The mixture A₅B₃C₂ in a three-dimensional trap, with Gaussian forces

Five bosons A of mass 1, three bosons B of mass 4 and two bosons C of mass 6 move in ℝ³, each with p²/2m + ½mx² (ħ = ω = 1). A pair at distance r has V = 0.2 exp(−r²/2.25) for AA, V = 0.8 exp(−r²/2.25) for AB, V = 0.2 exp(−r²/2.25) for AC, V = 0.4 exp(−r²/2.25) for BB, V = −0.4 exp(−r²/2.25) for BC and V = −0.2 exp(−r²/2.25) for CC. E is the ground-state energy.

Bounds, including those on the pairs' levels, are rounded outwards (lower ones down, upper ones up). The gap and percentages come from the printed numbers.

The total mass is 5 + 12 + 12 = 29. Post's identity makes H − 3/2 a sum of pair terms ½wp² + ½kr² + V, with k = mm′/29 and w = (m + m′)²/(29mm′). Bazley's projection certifies their levels.
pair | number | k | w | √(wk) | first order | level ≥
AA | 10 | 1/29 | 4/29 | 0.068966 | 0.1034 + 0.0770 | 0.1641
AB | 15 | 4/29 | 25/116 | 0.1724 | 0.2586 + 0.4123 | 0.5580
AC | 10 | 6/29 | 49/174 | 0.2414 | 0.3621 + 0.1069 | 0.4642
BB | 3 | 16/29 | 4/29 | 0.27586 | 0.4138 + 0.2960 | 0.7007
BC | 6 | 24/29 | 25/174 | 0.3448 | 0.5172 − 0.3100 | 0.2024
CC | 1 | 36/29 | 4/29 | 0.4138 | 0.6207 − 0.1626 | 0.4573
So E ≥ 1.5 + 10 × 0.1641 + 15 × 0.5580 + 10 × 0.4642 + 3 × 0.7007 + 6 × 0.2024 + 0.4573 = 19.9268.

The internal kinetic energy of A₅, B₃ and C₂ can be reshared, since any normalized mix of pᵢ − P/N, pⱼ − P′/N′ and two species' relative momentum is conjugate to r, with P and P′ their total momenta. A share s from N bosons of total mass M gives like pairs w = 4s/M, and n unlike pairs √w = Σ√(s(N − 1)²/Mn) + √((M + M′)²/29MM′n). A gives 0.145 (was 5/29) to AA, 0.253 (was 12/29) to AB and 0.602 (was 12/29) to AC; B gives 0.065 (was 5/29) to AB, 0.306 (was 12/29) to BB and 0.629 (was 12/29) to BC; C gives 0.117 (was 5/29) to AC, 0.475 (was 12/29) to BC and 0.408 (was 12/29) to CC (0.89 s to optimize).
pair | w, rounded down | √(wk) | first order | level ≥
AA | 0.145 × 4/5 ≥ 0.11600 | 0.06325 | 0.0949 + 0.0818 | 0.1583
AB | [√(0.253 × 16/75) + √(0.065 × 1/45) + √(289/26100)]² ≥ 0.14104 | 0.13948 | 0.2092 + 0.4585 | 0.5295
AC | [√(0.602 × 8/25) + √(0.117 × 1/120) + √(289/17400)]² ≥ 0.35881 | 0.27246 | 0.4087 + 0.1002 | 0.5046
BB | 0.306 × 1/3 ≥ 0.10200 | 0.2372 | 0.3558 + 0.3077 | 0.6545
BC | [√(0.629 × 1/18) + √(0.475 × 1/72) + √(2/87)]² ≥ 0.17621 | 0.38188 | 0.5728 − 0.3024 | 0.2655
CC | 0.408 × 1/3 ≥ 0.13600 | 0.41089 | 0.6163 − 0.1628 | 0.4527
Now E ≥ 1.5 + 10 × 0.1583 + 15 × 0.5295 + 10 × 0.5046 + 3 × 0.6545 + 6 × 0.2655 + 0.4527 = 20.0807.

From above take exp(−½Σar²), with a = 0.025 for AA, 0.046 for AB, 0.18 for AC, 0.47 for BB, 0.95 for BC and 1.3 for CC. A pair has ⟨r²⟩ = (3/2)R and ⟨exp(−r²/2.25)⟩ = (1 + R/2.25)^(−3/2), where R is its resistance in a network of conductances a. Modes within A have stiffness 5 × 0.025 + 3 × 0.046 + 2 × 0.18 = 0.623, within B have stiffness 5 × 0.046 + 3 × 0.47 + 2 × 0.95 = 3.54 and within C have stiffness 5 × 0.18 + 3 × 0.95 + 2 × 1.3 = 6.35. Energies are rounded up.
pair | R | (3/4)a(1/m + 1/m′) | (3/4)kR | ⟨V⟩ | all such pairs
AA | 2/0.623 ≈ 3.210 | 0.0375 | 0.0831 | 0.0530 | 1.7360
AB | (4/5)/0.623 + (2/3)/3.54 + 1/2.058 ≈ 1.958 | 0.0432 | 0.2026 | 0.3128 | 8.3790
AC | (4/5)/0.623 + (1/2)/6.35 + 1/2.415 ≈ 1.777 | 0.1575 | 0.2758 | 0.0836 | 5.1690
BB | 2/3.54 ≈ 0.5650 | 0.1763 | 0.2338 | 0.2859 | 2.0880
BC | (2/3)/3.54 + (1/2)/6.35 + 1/6.1988 ≈ 0.42839 | 0.2969 | 0.2659 | −0.3079 | 1.5294
CC | 2/6.35 ≈ 0.3150 | 0.3250 | 0.2933 | −0.1643 | 0.4540
With the centre of mass, E ≤ 20.8554.

So 20.0807 ≤ E ≤ 20.8554. The gap 0.7747 is 8.7% of the trial state's Σ|⟨V⟩| = 8.93, and resharing closed 17% of Post's. Gaussians of the unrounded widths overshoot the reshared levels by totals of 0.0490 for AA, 0.5987 for AB, 0.0625 for AC, 0.0018 for BB, 0.0060 for BC and 0.0002 for CC, leaving 0.0565 for the trial state's extra kinetic energy and rounding. Repulsion wins, as E is above the free 15.

Changing only AB gives:
V for AB | A's share to AB | Post | reshared | upper
−0.8 exp(−r²/2.25) | 0.796 | 8.075 | 8.930 | 9.228
0.4 exp(−r²/2.25) | 0.3 | 18.107 | 18.215 | 18.380
1.6 exp(−r²/2.25) | 0.32 | 21.987 | 22.091 | 25.031